Sharing out the kinetic energy in H₆⁵⁺ as a piece of the square lattice

Nuclei 1–6, each of charge 1, are fixed in the xy plane at (0,1), (1,1), (2,0), (2,1), (3,1) and (4,1), in units of 1.2. An electron in ℝ³, at distances r₁, …, r₆ from them, has H = −½Δ − 1/r₁ − … − 1/r₆ in atomic units. How well do fragments of fewer than 6 nuclei bound its ground energy E from below?

Bounds are rounded outwards (lower ones down, upper ones up). Gaps, and the percentages of them closed, come from the printed bounds.

The point group C₂v makes the sites within {1,6} and {2,5} equivalent. The distances are
site | to 1 | to 2 | to 3 | to 4 | to 5 | to 6
1 | 0 | 1.2 | 2.68 | 2.4 | 3.6 | 4.8
2 | 1.2 | 0 | 1.70 | 1.2 | 2.4 | 3.6
3 | 2.68 | 1.70 | 0 | 1.2 | 1.70 | 2.68
4 | 2.4 | 1.2 | 1.2 | 0 | 1.2 | 2.4

If H is an average of Hamiltonians with charges on fewer sites, E is at least the average of their ground energies, since H's ground state is a trial state for each of these fragments. If each fragment's weight is shared among its images under C₂v, it's enough to match the total charges 2 on {1,6}, 2 on {2,5}, 1 on {3} and 1 on {4}. Single atoms do best with charge 6 each and the weights 1/3, 1/3, 1/6 and 1/6, which gives E ≥ −18. For more sites, a search with linear programs picks weights, and charges in steps of 0.5. Beyond pairs it skips some sets of sites, favouring the most spread out. Pairs are certified in spheroidal coordinates, larger fragments by Birman–Schwinger.

With nearest-neighbour pairs:
−½Δ − 3/r₁ − 3/r₂ (sites 1.2 apart) ≥ −7.520, weight 2/3
−½Δ − 3/r₃ − 3/r₄ (sites 1.2 apart) ≥ −7.520, weight 1/3
The charges add up: (2/3)(3) = 2 on {1,6}; (2/3)(3) = 2 on {2,5}; (1/3)(3) = 1 on {3}; (1/3)(3) = 1 on {4}. So E ≥ −(2/3)(7.520) − (1/3)(7.520) ≥ −7.520.

With all pairs:
−½Δ − 3/r₁ − 3/r₃ (sites 2.68 apart) ≥ −5.641, weight 1/3
−½Δ − 3/r₁ − 3/r₄ (sites 2.4 apart) ≥ −5.794, weight 1/3
−½Δ − 3/r₂ − 3/r₅ (sites 2.4 apart) ≥ −5.794, weight 1/3
The charges add up: (1/3)(3) + (1/3)(3) = 2 on {1,6}; (1/3)(6) = 2 on {2,5}; (1/3)(3) = 1 on {3}; (1/3)(3) = 1 on {4}. So E ≥ −(1/3)(5.641) − (1/3)(5.794) − (1/3)(5.794) ≥ −5.743.

With triples:
−½Δ − 2/r₁ − 2/r₄ − 2/r₆ (sites 2.4, 4.8, 2.4 apart) ≥ −3.703, weight 1/2
−½Δ − 2/r₂ − 2/r₃ − 2/r₅ (sites 1.70, 2.4, 1.70 apart) ≥ −4.613, weight 1/2
The charges add up: (1/2)(4) = 2 on {1,6}; (1/2)(4) = 2 on {2,5}; (1/2)(2) = 1 on {3}; (1/2)(2) = 1 on {4}. So E ≥ −(1/2)(3.703) − (1/2)(4.613) ≥ −4.158.

With quadruples:
−½Δ − 1.5/r₁ − 1.5/r₂ − 1.5/r₃ − 2/r₅ (sites 1.2, 2.68, 3.6, 1.70, 2.4, 1.70 apart) ≥ −4.276, weight 5/27
−½Δ − 1.5/r₁ − 1.5/r₂ − 1.5/r₄ − 2/r₅ (sites 1.2, 2.4, 3.6, 1.2, 2.4, 1.2 apart) ≥ −4.830, weight 4/27
−½Δ − 2/r₁ − 1/r₃ − 1/r₄ − 1.5/r₅ (sites 2.68, 2.4, 3.6, 1.2, 1.70, 1.2 apart) ≥ −3.450, weight 4/9
−½Δ − 2/r₁ − 1/r₃ − 1.5/r₄ − 1.5/r₅ ≥ −4.122, weight 1/9
−½Δ − 1.5/r₁ − 1.5/r₃ − 1.5/r₄ − 2/r₆ (sites 2.68, 2.4, 4.8, 1.2, 2.68, 2.4 apart) ≥ −4.032, weight 1/9
The charges add up: (5/27)(1.5) + (4/27)(1.5) + (4/9)(2) + (1/9)(2) + (1/9)(3.5) = 2 on {1,6}; (5/27)(3.5) + (4/27)(3.5) + (4/9)(1.5) + (1/9)(1.5) = 2 on {2,5}; (5/27)(1.5) + (4/9)(1) + (1/9)(1) + (1/9)(1.5) = 1 on {3}; (4/27)(1.5) + (4/9)(1) + (1/9)(1.5) + (1/9)(1.5) = 1 on {4}. So E ≥ −(5/27)(4.276) − (4/27)(4.830) − (4/9)(3.450) − (1/9)(4.122) − (1/9)(4.032) ≥ −3.947.

All 6 nuclei together, with 12 Sturmian shells each, give −3.7355 ≤ E ≤ −3.7296 in 2.4 s. Gaps are measured from −3.7296.
fragments | site sets tried | lower | gap/(−E) | previous gap closed | added time
atoms | 4 | −18 | 383% | – | –
nearest-neighbour pairs | 3 | −7.520 | 102% | 73% | 0.1 s
all pairs | 9 | −5.743 | 54% | 47% | 0.4 s
triples | 9 | −4.158 | 11% | 79% | 9.5 s
quadruples | 7 | −3.947 | 5.8% | 49% | 22 s

By weight, the chosen pairs are 2.49 apart, against 2.26 over all 15 pairs. Searching again without one pair and its equivalents takes −5.743 to −6.065 for {1,4}, −5.869 for {1,3} and −5.869 for {2,5}. The pair bound lets each fragment choose its own state, with these uncertified moments:
state | ⟨−½Δ⟩ | ⟨1/r⟩ at 1,6 | ⟨1/r⟩ at 2,5 | ⟨1/r⟩ at 3 | ⟨1/r⟩ at 4
{1,3}, charges 3, 3 | 4.38 | 1.67 | – | 1.67 | –
{1,4}, charges 3, 3 | 4.30 | 1.68 | – | – | 1.68
{2,5}, charges 3, 3 | 4.30 | – | 1.68 | – | –
all 6 | 1.0 | 0.445 | 0.849 | 0.915 | 1.28
On average they pay 4.33 of kinetic energy for 10.1 of attraction, where the real state pays 1.0 for 4.7.

The nuclei repel by at least 8.104, so the −7.520 from nearest-neighbour pairs, unlike the atoms' bound, puts this geometry above −0.5, the energy of hydrogen and 5 distant bare nuclei.